Partition function of an Ising spin glass on a wheel of 11 spokes

Spins σ = ±1 on sites a to l have H = −ΣJσσ′ over 22 bonds.
J = 1: ab, ac, ad, ae, af, ai, ak, al, bc, cd, de, ef, fg, gh, hi, jk, kl
J = −1: ag, ah, aj, bl, ij
Bound ln Z at kT = 2.

Bounds are rounded outwards (lower ones down, upper ones up), and the gaps between them come from the printed numbers.

As a trial state, keep only the tree ac, ad, ae, ah, aj, al, bc, ef, gh, ij, kl. Correlations multiply along it, with t = tanh(1/2) = 0.4621, so the other bonds' J⟨σσ⟩ are: ab via c, t²; af via e, t²; ag via h, t²; ai via j, t²; ak via l, t²; bl via ca, −t³; cd via a, t²; de via a, t²; fg via eah, −t⁴; hi via aj, −t³; jk via al, −t³. Gibbs–Bogoliubov adds (7t² − 3t³ − t⁴)/T to 12 ln 2 + 11 ln cosh(1/2), so ln Z ≥ 10.215. Retuning the tree's correlations gives 10.562, with ad moving most, to 0.87.

If a random tree contains each bond with probability ρ, then H is the mean of tree models with couplings J/ρ, and convexity bounds ln Z from above. With the two trees
ab, ad, af, ah, aj, ak, al, cd, ef, gh, ij
ac, ae, ag, ai, bc, bl, de, fg, hi, jk, kl
equally likely, ln Z ≤ 12 ln 2 + 11 ln cosh(1) ≤ 13.090. Over all 39,601 spanning trees, ρ is the effective resistance: 89/199 on ab, ac, ad, ae, af, ag, ah, ai, aj, ak, al; 110/199 on bc, bl, cd, de, ef, fg, gh, hi, ij, jk, kl. That gives 13.116.

Any n sites can hold Σρ ≤ n − 1, and within that limit the best ρ evens out |J|/ρ. The densest part is the whole graph, with Σ|J| = 22 for eleven tree bonds. So ln Z ≤ 12 ln 2 + 11 ln cosh(1) ≤ 13.090, whatever the signs.

Splitting Z by the relative signs of some spins merges them into one, which feels the sum of their fields. Each line bounds one branch's ln Z with its own best ρ, after any constant ΣJσσ′/T among the merged spins.
a = b: field 2c + d + e + f − g − h + i − j + k; 1/2 + 11 ln 2 + 9 ln cosh(1) + ln cosh(1/2) ≤ 12.149
a = −b: field d + e + f − g − h + i − j + k + 2l; −1/2 + 11 ln 2 + 9 ln cosh(1) + ln cosh(1/2) ≤ 11.149
a = b = g: field 2c + d + e + 2f + i − j + k; 10 ln 2 + 4 ln cosh(9/8) + 3 ln cosh(5/6) + 2 ln cosh(1/2) ≤ 10.2396
a = b = −g: field 2c + d + e − 2h + i − j + k; 1 + 10 ln 2 + 7 ln cosh(1) + 2 ln cosh(1/2) ≤ 11.2082
a = −b = g: field d + e + 2f + i − j + k + 2l; −1 + 10 ln 2 + 7 ln cosh(1) + 2 ln cosh(1/2) ≤ 9.2082
a = −b = −g: field d + e − 2h + i − j + k + 2l; 10 ln 2 + 5 ln cosh(11/10) + 2 ln cosh(3/4) + 2 ln cosh(1/2) ≤ 10.2480
The table sums Z over these branches and those of further splits, giving each its own retuned tree for the lower bound. The spins are picked greedily for the upper bound, in an untimed search. Gaps are relative to ln Z − 12 ln 2, which by enumeration is 2.679.
spins merged | ln Z ≥ | ln Z ≤ | gap | time
ab | 10.677 | 12.463 | 67% | 0.1 s
abg | 10.826 | 11.849 | 38% | 0.2 s
abgj | 10.938 | 11.396 | 17% | 0.3 s
abgjh | 10.955 | 11.109 | 5.7% | 0.4 s
abgjhd | 10.993 | 11.017 | 0.90% | 0.4 s
abgjhde | 10.996 | 11.002 | 0.22% | 0.5 s
abgjhdek | 10.996 | 10.997 | 0.037% | 0.2 s

Of eleven rings of 3 bonds, abl, afg, ahi and ajk are frustrated; of eleven rings of 4 bonds, ablk, acbl, aefg, afgh, aghi, ahij, aijk and ajkl are frustrated. Enumeration gives the levels −14 (×10), −12 (×40), −10 (×78), −8 (×154), … and ln Z = 10.997. Bethe's choice ρ = 1 gives 10.960, which the bounds already show to be too low. At other temperatures, without branching, ln Z is bounded as follows.
T | tree ≥ | exact | reweighted ≤
8 | 8.41 | 8.49 | 8.66
4 | 8.78 | 9.02 | 9.64
1 | 16.42 | 16.85 | 22.90
1/2 | 30.11 | 30.38 | 44.70